Densest packings on the simple cubic lattice that avoid given separations

The infinite simple cubic lattice consists of the integer points (x, y, z), with metric R² = x² + y² + z². Each site has an occupation n = 0 or 1. Pairs fall into symmetry classes, and no two particles may form a pair of an excluded class.

class | R² | example | pairs per site
2 | 2 | (0,0,0) to (1,1,0) | 6
3 | 3 | (0,0,0) to (1,1,1) | 4
4 | 4 | (0,0,0) to (2,0,0) | 3
8 | 9 | (0,0,0) to (2,2,1) | 12

Bound the greatest density θ of this hard-core gas, over all configurations, when the excluded classes are {2, 3}, {2, 3, 4} or {2, 3, 4, 8}.

An inequality that holds in every state of a small cluster can be averaged over all the cluster's symmetry images. That makes it a linear constraint on θ = ⟨n⟩ in any configuration, periodic or not. Below, a, b, c, … are the values on a cluster's sites, in order, and brackets give the classes of their pairs.

Excluding {2, 3}.
On the pair a (0,0,0), b (1,1,0) [excluded], ⟨(1−a)(1−b)⟩ = 1 − 2θ ≥ 0. Hence θ ≤ 1/2.
On the equilateral triangle a (1,0,0), b (0,1,0), c (0,0,1) [all pairs excluded], only one particle fits, so 1 − 3θ ≥ 0. Hence θ ≤ 1/3.
On the regular tetrahedron a (0,0,0), b (1,1,0), c (1,0,1), d (0,1,1) [all pairs excluded], only one particle fits, so 1 − 4θ ≥ 0. Hence θ ≤ 1/4.
With particles only at (0,0,0), with periods (1,0,0), (0,2,0), (0,0,2) (4-site cell, space group P4/mmm), θ = 1/4 is attained.

Excluding {2, 3, 4}.
On a (0,0,−1), b (1,0,−1), c (0,−1,0), d (1,−1,0), e (0,0,0), f (1,0,0), g (2,0,0), k (0,1,0), l (1,1,0), m (0,0,1), o (1,0,1), add these lines, whose means follow the arrows:
  f + g − (a + b + c + d + e + k + l + m + o) → −7θ
  ab + ae + cd + ce + ek + em + kl + mo − (bf + df + ef + fl + fo) − 3fg → 0, in a further class 1, with R² = 1
  ao + bm + cl + dk − (ag + cg + gk + gm) → 0, in a further class 5, with R² = 5
Over 34 allowed states the least sum is −1, so 1 − 7θ ≥ 0. Hence θ ≤ 1/7.
With particles only where 2x + 5y − z ≡ 0, 5 mod 14 (14-site cell, space group P-1), θ = 1/7 is attained.

Excluding {2, 3, 4, 8}.
On a cluster of 19 sites, optimized weights (not listed), checked on all 202 allowed states, give 6 − 43θ ≥ 0. Hence θ ≤ 6/43.
With particles only where 4x − y − 2z ≡ 0 mod 9 (9-site cell, space group R-3), θ = 1/9, which is 11/387 short.

excluded classes | sites in the largest cluster that the bound uses | upper bound | packing's density | gap relative to that density
{2, 3} | 4 | 1/4 | 1/4 | 0
{2, 3, 4} | 11 | 1/7 | 1/7 | 0
{2, 3, 4, 8} | 19 | 6/43 | 1/9 | 26%